Bound states of a waveguide junction with three leads

· · A · · B →
· C D E F G ·
← H · ↓ · · ·

The lettered columns are 2, 3, 2, 2 and 3 wide, and the rows, from the top, 3, 2 and 3 high. Each arrow continues its row or column to infinity. With hard walls, bound the eigenvalues λₙ of −∇² below the continuum.

Bounds are rounded outwards (lower ones down, upper ones up). Gaps and binding energies come from the printed numbers.

The leads are 2 and 3 wide, so the continuum's edge is π²/9 = 1.096623. Hersch's method gives each shared border its own number p, and adds p∫ψ² over that border to the energy on one side and −p∫ψ² on the other, which changes nothing in total. Each piece then separates into intervals with these Robin coefficients at their ends (∞ at walls), and λ₁ is at least the lowest piece's level. The table gives each interval's two coefficients and its ground state, with rounded constants and coordinates measured within the piece, and adds up the exact levels, each rounded down.

piece | x ends: ground state | y ends: ground state | level ≥
A | (∞, ∞): sin(πx/3) | (−0.4, ∞): sinh(0.263(3−y)) | 1.096 − 0.070 = 1.026
B | (∞, 0.39): sin(0.694x) | (0.3, ∞): sin(0.665(3−y)) | 0.481 + 0.442 = 0.923
C | (∞, −0.4): sin(0.380x) | (0.3, ∞): sin(0.940(2−y)) | 0.144 + 0.883 = 1.027
D | (0.4, −0.2): sinh(0.105x + 0.27) | (∞, 0.4): sin(0.979y) | −0.012 + 0.959 = 0.947
E | (0.2, −0.6): cosh(0.649x + 0.32) | (1.23, ∞): sin(1.19(2−y)) | −0.422 + 1.408 = 0.986
F | (0.6, −1.2): cosh(1.21x + 0.55) | (∞, ∞): sin(πy/2) | −1.456 + 2.467 = 1.011
G | (1.2, ∞): sin(0.843(3−x)) | (∞, −0.3): sin(0.526y) | 0.710 + 0.277 = 0.987
H | (0.39, ∞): sin(0.976(2−x)) | (∞, −0.3): sin(0.181y) | 0.951 + 0.032 = 0.983

The leads at B and H, with p = −0.39, have π²/9 − 0.39² ≥ 0.944 and the lead at E, with p = −1.23, has π²/4 − 1.23² ≥ 0.954. So λ₁ ≥ 0.923.

Cutting off a lead 1.5 widths down with a Robin wall of coefficient κ leaves a tail that costs at least its threshold minus κ². So λₙ is at least the smaller of that and the cut region's n-th level, which finite elements bound by Lehmann–Goerisch. The same functions, with tails that decay at the rate κ, give upper bounds. Binding is the edge minus the upper bound.

n | widest lead's κ | lower | upper | binding/edge | gap/binding
1 | 0.2319 | 1.04278 | 1.04282 | 4.91% | 0.074%

Neumann cuts at the arrows' tails (Robin ones in narrower leads) leave level 2 at or above 1.281, so exactly one level lies below the edge. The maps give the trial probabilities in percent (uncertified).

n = 1, with 40% in the leads:
 · <1  ·  · 49
<1 <1 <1 <1 11
<1  ·  ·  ·  ·